Using the spin of an open shell in a 2-RDM bound: 7 electrons in 6 orbitals of nitrogen difluoride with its F1–N–F3 angle at 85°

Nitrogen difluoride (F₂N, SMILES F[N]F, with its heavy atoms numbered from the left), with its F1–N–F3 angle set to 85°. Bond lengths in Å: F1–N, N–F3 1.33. We keep 7 electrons in 6 atom-centred combinations of ROHF/6-31G* orbitals of the doublet, and freeze the other 18. They are 1 = sp(F1→N), 2 = sp(N→F1), 3 = sp(N→F3), 4 = sp(F3→N), 5 = p(F3), 6 = p(N).

H = Σ h_pq E_pq + ½ Σ (pq|rs)(E_pq E_rs − δ_qr E_ps), where E_pq = a_p†a_q + b_p†b_q, and a and b annihilate up and down electrons. Our bounds are for this finite model, defined by these rounded integrals, with h_pq = h_qp, (pq|rs) = (qp|rs) = (rs|pq) and all others zero. Repulsion integrals under 2 were replaced by their mean field. All energies are in millihartree.
h11 = −3530, h22 = −3716, h33 = −3863, h44 = −4557, h55 = −4005, h66 = −3410, h12 = −536, h13 = −100, h14 = −46, h23 = −242, h24 = −81, h34 = −528, h56 = −105
(11|11) = 1126, (11|22) = 554, (11|33) = 431, (11|44) = 336, (11|55) = 304, (11|66) = 443, (22|22) = 883, (22|33) = 741, (22|44) = 431, (22|55) = 365, (22|66) = 698, (33|33) = 883, (33|44) = 554, (33|55) = 442, (33|66) = 698, (44|44) = 1126, (44|55) = 883, (44|66) = 414, (55|55) = 915, (55|66) = 357, (66|66) = 723
(12|12) = 18, (13|13) = 2, (16|16) = 4, (23|23) = 63, (24|24) = 2, (26|26) = 51, (34|34) = 18, (35|35) = 4, (36|36) = 55, (45|45) = 74, (46|46) = 2, (56|56) = 3
(11|12) = 19, (11|13) = −8, (11|14) = 3, (11|23) = 36, (11|24) = 2, (11|34) = 4, (11|56) = −2, (22|12) = 32, (22|13) = 4, (22|23) = 34, (22|24) = 2, (22|34) = 4, (22|56) = −5, (33|12) = 4, (33|13) = 2, (33|23) = 34, (33|24) = 4, (33|34) = 32, (33|56) = 5, (44|12) = 4, (44|13) = 2, (44|14) = 3, (44|23) = 36, (44|24) = −8, (44|34) = 19, (44|56) = 5, (55|12) = 3, (55|13) = 2, (55|14) = 2, (55|23) = 26, (55|24) = −8, (55|56) = −2, (66|12) = 4, (66|23) = 12, (66|24) = 2, (66|34) = 6, (66|56) = −4
(12|23) = 8, (14|23) = 2, (16|26) = −2, (23|34) = 8, (23|56) = 3, (26|35) = 4, (26|36) = 15, (26|45) = 4, (34|56) = 5, (35|36) = 8, (35|45) = 4, (35|46) = 2, (36|45) = 13, (45|46) = 4

How cheaply can we narrow the window on the energy E of the lowest doublet, and how much comes from its spin alone? The variational 2-RDM (two-electron reduced density matrix) lower bound, or bootstrap, is a semidefinite program. Its unknowns are the one- and two-body moments (expectation values), and it minimizes ⟨H⟩ under conditions that the true state meets. The moments that it finds, the minimizer, need not be those of any state. They can be taken real, and averaged over spin rotations and the changes of orbitals' signs that leave H unchanged. For an open shell, averaging over rotations makes the program smaller but the bound weaker. We start with the sum rules ⟨N⟩ = 7, ⟨E_pq N⟩ = 7⟨E_pq⟩ and ⟨S²⟩ = ¾, and with ⟨O†O⟩ ≥ 0 for every O that removes two electrons (the P condition), adds two (Q) or moves one (G). Our plan from the start is to take the state with Sz = S in place of the average over rotations. In the first step we compare that with some cheap conditions, and then we set a target for the gap. At each later step we try further conditions, going on to larger ones, up to a limit, if none gains much. We shortlist them by their results, and from that list keep the cheapest that meets the target, or else the cheapest that gains at least nine tenths as much as the best.

For orbital 1, say, α1 = a1†a1, β1 = b1†b1, α1′ = 1 − α1, n1 = E11, m1 = 2 − n1, q1 = n1 − 1, S1 is its spin, and s1 projects on single occupation. A configuration lists the number of electrons in each orbital. The upper bound comes from a trial state, here the lowest doublet eigenvector, at −18017.379. Its main configurations, with their weights rounded down, are 111121 28.6%, 201121 18.5%, 110221 17.9%, 200221 9.8%, 112021 4.6%, 021121 4.4%. Numbers are computed in floating point unless they are called proved. Proved bounds are rounded outwards. Unproved energies and gains can be off by 1 in their last digit, as we round them so that they add up. Working uses the printed numbers, an expectation value given without working uses the unrounded moments, and a 0 may be a small number rounded.

Step 1. P, Q and G give −18023.311, which leaves a gap of 5.932. We show a few of the moments, rounded, in units of 10⁻⁴. We mostly pick ones that differ a lot from the trial state's, or that a test below depends on.
moment | meaning | trial state | minimizer
q4q6 | excess electrons in sp(F3→N) times excess electrons in p(N) | 427 | 471
S1·S6 | spin correlation of sp(F1→N) and p(N) | −211 | −334
S2·S6 | spin correlation of sp(N→F1) and p(N) | 200 | 356
S3·S6 | spin correlation of sp(N→F3) and p(N) | 201 | 449
S4·S6 | spin correlation of sp(F3→N) and p(N) | −212 | −458
E32 | an electron from sp(N→F1) to sp(N→F3) | 616 | 600
E65 | an electron from p(F3) to p(N) | 2619 | 2659
Against the trial state, the minimizer changes the terms of H that move no electrons by −9.02. Among the others, it saves most on moving an electron from p(F3) to p(N) (−0.81), then an electron from sp(N→F1) to sp(N→F3) (−0.47), then a pair from sp(N→F1) to sp(N→F3) (−0.45).

In this step we search separately for inequalities that involve the total spin, and reserve up to two numbered tests for them, even if other kinds of test promise more. To find the other numbered tests, we scan thousands of simple inequalities and equations at the minimizer, and pick a few that it breaks, favouring short ones with a large estimated gain. For contrast, we sometimes add one that it meets.

(1) Let T = S5 + S6, the spin of p(F3) and p(N), and R = S − T. They must couple to spin ½, so T·S = ½(S² + T² − R²) is 0 if T² = 0, and otherwise has these ranges: T² = ¾, −¼ to ¾; T² = 2, −½ to 1. So T² − T·S ≥ 0.
⟨T·R⟩ = ⟨S1·S5 + S2·S5 + S3·S5 + S4·S5 + S1·S6 + S2·S6 + S3·S6 + S4·S6⟩ = −23 + 0 + (−11) + 8 + (−334) + 356 + 449 + (−458) = −13
With T·S = T² + T·R, ⟨T² − T·S⟩ = ⟨−T·R⟩ = 13, so it holds. The trial state gives 22.

Erdahl's T2 condition is ⟨O†O + OO†⟩ ≥ 0 for any sum O of products of a creator followed by two annihilators. The three-body terms cancel.
(2) This tests the amplitude for moving an electron from sp(N→F1) to sp(F3→N) with the T2 operators u = a6†a3a4, v = b6†b3a4 and w = a6†a2a3, writing (u,v) for ⟨u†v + vu†⟩.
(u,u) = ⟨α3α4α6′ + α3′α4′α6⟩ = ⟨α6 + α3α4 − α3α6 − α4α6⟩ = 5401 + 25 − 2081 − 3328 = 17
(v,v) = ⟨β3α4β6′ + β3′α4′β6⟩ = ⟨β6 + β3α4 − β3β6 − α4β6⟩ = 5401 + 2768 − 2081 − 3633 = 2455
(w,w) = ⟨α2α3α6′ + α2′α3′α6⟩ = ⟨α6 + α2α3 − α2α6 − α3α6⟩ = 5401 + 1347 − 2112 − 2081 = 2555
(u,v) = ⟨a3†b6†b3a6⟩ = −299
(u,w) = ⟨−a4†a2α3 + a4†a2α6⟩ = −(−102) + 32 = 134
(v,w) = 0
For O = 20u + 2v − w, (O,O) = 400(17) + 4(2455) + 2555 + 80(−299) − 40(134) − 4(0) = −10105, which is impossible. The trial state gives 4451. Mixing in 10105/14556 ≈ 69% of the trial state would repair it, so alone it can close at most that much of the gap.

T2′ extends T2 by letting each of its two squares add its own single annihilators, on any of the same orbitals, to O. Three sets in braces give the orbitals for each of O's three factors. Doublet or quartet limits O to that spin. We can ask that a few orbitals have a positive reduced density matrix, with only the electron numbers and spins that the other orbitals can complete. Its higher moments are new unknowns, shared with any other condition on those orbitals.
A condition's cost is its number of Lagrange multipliers: one for an equation or inequality, and r(r + 1)/2 for each spin block with r rows, which makes 2034 for P, Q and G. Its least eigenvalue is that of its matrix at the current minimizer, in the moments' units, with a row for each distinct product of operators. Its gain is the rise in the bound when we add it and solve again. A density matrix has a row for each allowed state. Higher moments are chosen to make the least eigenvalue as large as possible, even where kept conditions share them.
Instead of averaging over rotations, we can take the member |ψ⟩ of the multiplet with Sz = S. Its up and down moments are then separate unknowns, the sum rules say that N↑ − 4, N↓ − 3 and S₊ = Σ a_p†b_p annihilate it, and each block has one change in Sz instead of one spin.
To search for good orbitals for a type of condition, we estimate the gains of many choices, solve with up to three of the most promising, and list the best. Other candidates may just take the orbitals of a numbered test. In all we solve with 13 conditions, and list 7.
condition | cost | least eigenvalue | gain
(2) alone | 1 | – | 0.415
(1) for every choice of orbitals | 15 | – | 0.000
density matrices of {1,2,3}, {1,2,6}, {1,3,4} and {3,4,6} | 416 | −5.6 | 2.672
T2′ on {5,6}†{1,4}{2,3} | 442 | −46 | 1.503
T2 on {1,2,4,6}†{4,6}{1,2,3} | 1476 | −65 | 1.764
doublet T2 on {1,2,3,4}†{1,2,3}{1,2,4} | 1596 | −43 | 1.887
P, Q and G for Sz = S | 5772 | – | 3.740
Taking Sz = S gains most in this table, but we put a low cap on the others' cost. Adding all of T1 instead, as defined below, would gain 4.074 at a cost of 2695. As planned, we take Sz = S from now on, and the gap falls to 2.192. We set a target of 0.15.

Step 2.
moment | meaning | trial state | minimizer
m5q6 | holes in p(F3) times excess electrons in p(N) | 798 | 817
α1 − β1 | spin density of sp(F1→N) | −274 | −329
α2 − β2 | spin density of sp(N→F1) | 288 | 344
S2·S3 | spin correlation of sp(N→F1) and sp(N→F3) | 61 | 136
E65 | an electron from p(F3) to p(N) | 2619 | 2645

T1 is like T2, but for products of three annihilators. The negative eigenvalues of the whole T1 matrix, over spin orbitals, add up to −383 in those units, with most weight on products of the orbitals 124 (7%), 123 (7%), 234 (7%) and 134 (7%). Those of T2 add up to −1840, led by 2†12 (3%), 1†12 (3%), 3†12 (3%) and 4†12 (2%).

(3) This tests the amplitude for moving a pair from sp(F1→N) to sp(N→F1) with the T1 operators u = b5a6b6, v = a2b2b5 and w = a1b1b5.
(u,u) = ⟨β5α6β6 + β5′α6′β6′⟩ = ⟨β5′ − β5′α6 − β5′β6 + α6β6⟩ = −4, which is already impossible
(v,v) = ⟨α2β2β5 + α2′β2′β5′⟩ = ⟨β5′ + α2β2 − α2β5′ − β2β5′⟩ = 1175
(w,w) = ⟨α1β1β5 + α1′β1′β5′⟩ = ⟨β5′ + α1β1 − α1β5′ − β1β5′⟩ = 3245
(u,v) = ⟨a6†b6†b2a2⟩ = −41
(u,w) = ⟨a6†b6†b1a1⟩ = −17
(v,w) = ⟨a2†b2†b1a1⟩ = 1763
For O = 15u + 2v − w, (O,O) = 225(−4) + 4(1175) + 3245 + 60(−41) − 30(−17) − 4(1763) = −1957, which is impossible. The trial state gives 631.

(4) In a doublet, the spins of sp(F1→N) and sp(N→F1) are correlated equally along every axis, since 3 S1z S2z − S1·S2 has spin 2, which can't couple ½ to ½.
⟨3 S1z S2z − S1·S2⟩ = ⟨½ α1α2 − ½ β1α2 − ½ α1β2 + a1†b2†b1a2 + ½ β1β2⟩ = ½(25) − ½(2961) − ½(2628) + 2774 + ½(9) = −3.5, which is impossible.

Braces limit O to some orbitals. Spin-resolved P, Q and G count only the part of O|ψ⟩ whose spin equals its Sz = M ≥ 0. With O′ = [S₊, O] and O″ = [S₊, O′], its squared norm is ⟨O†O⟩ − ⟨O′†O′⟩/(2M + 2) + ⟨O″†O″⟩/(2(2M + 2)(2M + 3)). The quadrupole sum rules say that all two-body operators of spin 2 have zero expectation in a doublet. A triangle inequality says that the probabilities of an occupation pattern on three spin orbitals and of its opposite have a nonnegative sum.
We solve with 17 conditions, and list 12.
condition | cost | least eigenvalue | gain
(3) with any coefficients | 6 | −8.3 | 0.058
T1 on {2,5,6} | 92 | −8.5 | 0.059
T2 on {1,2} | 116 | 8.7 | 0.000
quadrupole sum rules | 120 | – | 0.342
T1 on {5}{1,2,6}{1,2,6} | 168 | −8.8 | 0.066
density matrix of {1,2,3} | 218 | – | 0.662
T1 on {1,2,3,4} | 620 | −18 | 0.766
spin-resolved Q | 786 | −7.5 | 0.055
spin-resolved P | 786 | −3.6 | 0.015
all triangle inequalities | 880 | −3.7 | 0.016
T2 on {1,3,4}†{1,2}{2,4} | 1020 | −9.7 | 0.294
spin-resolved G | 3294 | −16 | 0.444
We keep T1 on {1,2,3,4}, and the gap falls to 1.426.

Step 3.
moment | meaning | trial state | minimizer
s6 | p(N) singly occupied | 9199 | 9168
α2 − β2 | spin density of sp(N→F1) | 288 | 329
α6 − β6 | spin density of p(N) | 9170 | 9131
S1·S4 | spin correlation of sp(F1→N) and sp(F3→N) | 50 | 82
E65 | an electron from p(F3) to p(N) | 2619 | 2649

The negative eigenvalues of T1 add up to −240, led by 126 (9%), 146 (6%), 246 (6%) and 346 (5%). Those of T2 add up to −1279, led by 2†12 (3%), 1†12 (2%), 6†12 (2%) and 6†56 (2%).

(5) This tests the amplitude for moving an electron from sp(F1→N) to sp(N→F1) with the T2 operators u = a6†b5b6, v = a2†b1b5 and w = a3†b4b5.
(u,u) = ⟨β5α6′β6 + β5′α6β6′⟩ = ⟨β6 + β5′α6 − β5′β6 − α6β6⟩ = 838 + 814 − 827 − 820 = 5
(v,v) = ⟨β1α2′β5 + β1′α2β5′⟩ = ⟨β1 − β1α2 − β1β5′ + α2β5′⟩ = 6455 − 2949 − 535 + 292 = 3263
(w,w) = ⟨α3′β4β5 + α3β4′β5′⟩ = ⟨β4 − α3β4 + α3β5′ − β4β5′⟩ = 6470 − 2904 + 201 − 642 = 3125
(u,v) = ⟨a2†b6†b1a6⟩ = −173
(u,w) = ⟨a6†b4†b6a3⟩ = −161
(v,w) = ⟨−a2†b4†b1a3⟩ = −31
For O = 19u + v + w, (O,O) = 361(5) + 3263 + 3125 + 38(−173) + 38(−161) + 2(−31) = −4561, which is impossible. The trial state gives 869. So alone it can close at most 4561/5430 ≈ 84% of the gap.

(6) In a doublet, the spins of p(F3) and p(N) are correlated equally along every axis, since 3 S5z S6z − S5·S6 has spin 2, which can't couple ½ to ½.
⟨3 S5z S6z − S5·S6⟩ = ⟨−½ α5′α6 + ½ β5′α6 + ½ α5′β6 + a5†b6†b5a6 − ½ β5′β6⟩ = −½(2) + ½(814) + ½(0) + 0 − ½(827) = −7.5, which is impossible.

We solve with 24 conditions, and list 12. From a long list like this one we also drop some at random, but never the best of all.
condition | cost | least eigenvalue | gain
(5) alone | 1 | – | 0.086
(5) with any coefficients | 6 | −12 | 0.086
quadrupole sum rules | 120 | – | 0.310
T2 on {6}†{3,4}{5,6} | 176 | −2.7 | 0.008
density matrix of {1,2,3} | 218 | – | 0.254
spin-resolved Q | 786 | −3.7 | 0.062
spin-resolved P | 786 | −2.2 | 0.009
density matrices of {1,2,3}, {1,2,4}, {1,2,6} and {4,5,6} | 872 | – | 0.383
all triangle inequalities | 880 | 3.6 | 0.000
T1 on {2,6}{1,3,6}{1,4,6} | 1212 | −13 | 0.279
T1 on {1,2,3,4,6} | 2660 | −13 | 0.494
spin-resolved G | 3294 | −14 | 0.292
We keep T1 on {1,2,3,4,6}, and the gap falls to 0.932.

Step 4. The unit is now 10⁻⁵.
moment | meaning | trial state | minimizer
α1 − β1 | spin density of sp(F1→N) | −2742 | −3005
α2 − β2 | spin density of sp(N→F1) | 2880 | 3178
S1·S4 | spin correlation of sp(F1→N) and sp(F3→N) | 502 | 769
S2·S3 | spin correlation of sp(N→F1) and sp(N→F3) | 613 | 875
E65 | an electron from p(F3) to p(N) | 26187 | 26368
Against the trial state, the minimizer changes the terms of H that move no electrons by −1.13. Among the others, it saves most on moving an electron from p(F3) to p(N) (−0.41), then a pair from p(F3) to sp(F3→N) (−0.30), then an electron from sp(F1→N) to sp(N→F3) (−0.12).

The negative eigenvalues of T1 add up to −998, led by 256 (6%), 466 (6%), 346 (5%) and 126 (4%). Those of T2 add up to −6045, led by 4†34 (3%), 2†12 (2%), 3†34 (2%) and 1†12 (2%).

(7) In a doublet, the spins of sp(N→F3) and sp(F3→N) are correlated equally along every axis, since 3 S3z S4z − S3·S4 has spin 2, which can't couple ½ to ½.
⟨3 S3z S4z − S3·S4⟩ = ⟨½ α3α4 − ½ β3α4 − ½ α3β4 + a3†b4†b3a4 + ½ β3β4⟩ = ½(289) − ½(26205) − ½(28969) + 27351 + ½(156) = −13.5, which is impossible.

We solve with 19 conditions, and list 12.
condition | cost | least eigenvalue | gain
quadrupole sum rules | 120 | – | 0.124
density matrix of {1,2,3} | 218 | – | 0.115
spin-resolved Q | 786 | −36 | 0.037
spin-resolved P | 786 | −28 | 0.006
density matrices of {1,2,3}, {1,2,4}, {3,5,6} and {4,5,6} | 872 | – | 0.167
density matrices of {1,2,3}, {1,2,4}, {1,2,6} and {4,5,6} | 872 | – | 0.164
T2 on {4,5,6} | 1422 | −6.9 | 0.001
T1 on {2,3,4,5,6} | 2660 | −48 | 0.117
spin-resolved G | 3294 | −66 | 0.146
T2 on {1,2,3,4} | 8432 | −55 | 0.266
all of T1 | 8610 | −71 | 0.467
T2 on {1,2,3,4}†{1,2,3,4}{1,2,3,6} | 19196 | −54 | 0.321
We keep all of T1, and the gap falls to 0.465.

Step 5. The unit is now 10⁻⁴.
moment | meaning | trial state | minimizer
α2 − β2 | spin density of sp(N→F1) | 288 | 299
α6 − β6 | spin density of p(N) | 9170 | 9158
S1·S4 | spin correlation of sp(F1→N) and sp(F3→N) | 50 | 66
S2·S3 | spin correlation of sp(N→F1) and sp(N→F3) | 61 | 77
E65 | an electron from p(F3) to p(N) | 2619 | 2626

The whole T1 matrix has hardly any negative part. The negative eigenvalues of T2 add up to −128, led by 4†34 (6%), 3†34 (5%), 2†12 (4%) and 1†12 (4%).

We solve with 9 conditions, and list 8.
condition | cost | least eigenvalue | gain
quadrupole sum rules | 120 | – | 0.042
spin-resolved P | 786 | −0.05 | 0.000
spin-resolved Q | 786 | −0.88 | 0.010
T1 on {1,2,3,4,5} | 2660 | 0.05 | 0.000
spin-resolved G | 3294 | −1.8 | 0.029
T2 on {1,2,3,4} | 8432 | −2.2 | 0.073
T2 on {1,2,3,4}†{1,2,3,4}{1,2,3,6} | 19196 | −2.2 | 0.081
T2 on {1,2,3,4,5,6}†{1,2,3,4,6}{1,2,3,4,6} | 47970 | −3.9 | 0.253
We keep T2 on {1,2,3,4,5,6}†{1,2,3,4,6}{1,2,3,4,6}, and the gap falls to 0.212.

In one more step we solve with 8 conditions, but the one that we would keep narrows the gap by only 7%. We stop without it.

The bound falls short of the target. All three spin-resolved conditions and the quadrupole sum rules, in place of our additions, would leave 1.569. Leaving out each addition in turn would lose 0.000, 0.000, 0.043 and 0.253. For comparison, P, Q and G for Sz = S would leave 0.465 with all of T1 at a cost of 8610, or 0.022 with all of T2′ at a cost of 109632.

For the conditions that we kept, the Lagrange multipliers write H as a constant plus terms with nonnegative expectation values (a sum-of-squares certificate, too long to print). Rounding them and the trial state, checking in exact arithmetic and rounding the result outwards proves −18017.592 ≤ E ≤ −18017.379.
Evaluating the certificate in the trial state shows where the remaining gap is, rounded so as to add up: 0.002 in P, 0.017 in Q, 0.100 in G, 0.026 in all of T1 and 0.067 in T2 on {1,2,3,4,5,6}†{1,2,3,4,6}{1,2,3,4,6}. The other conditions have under 0.001 each.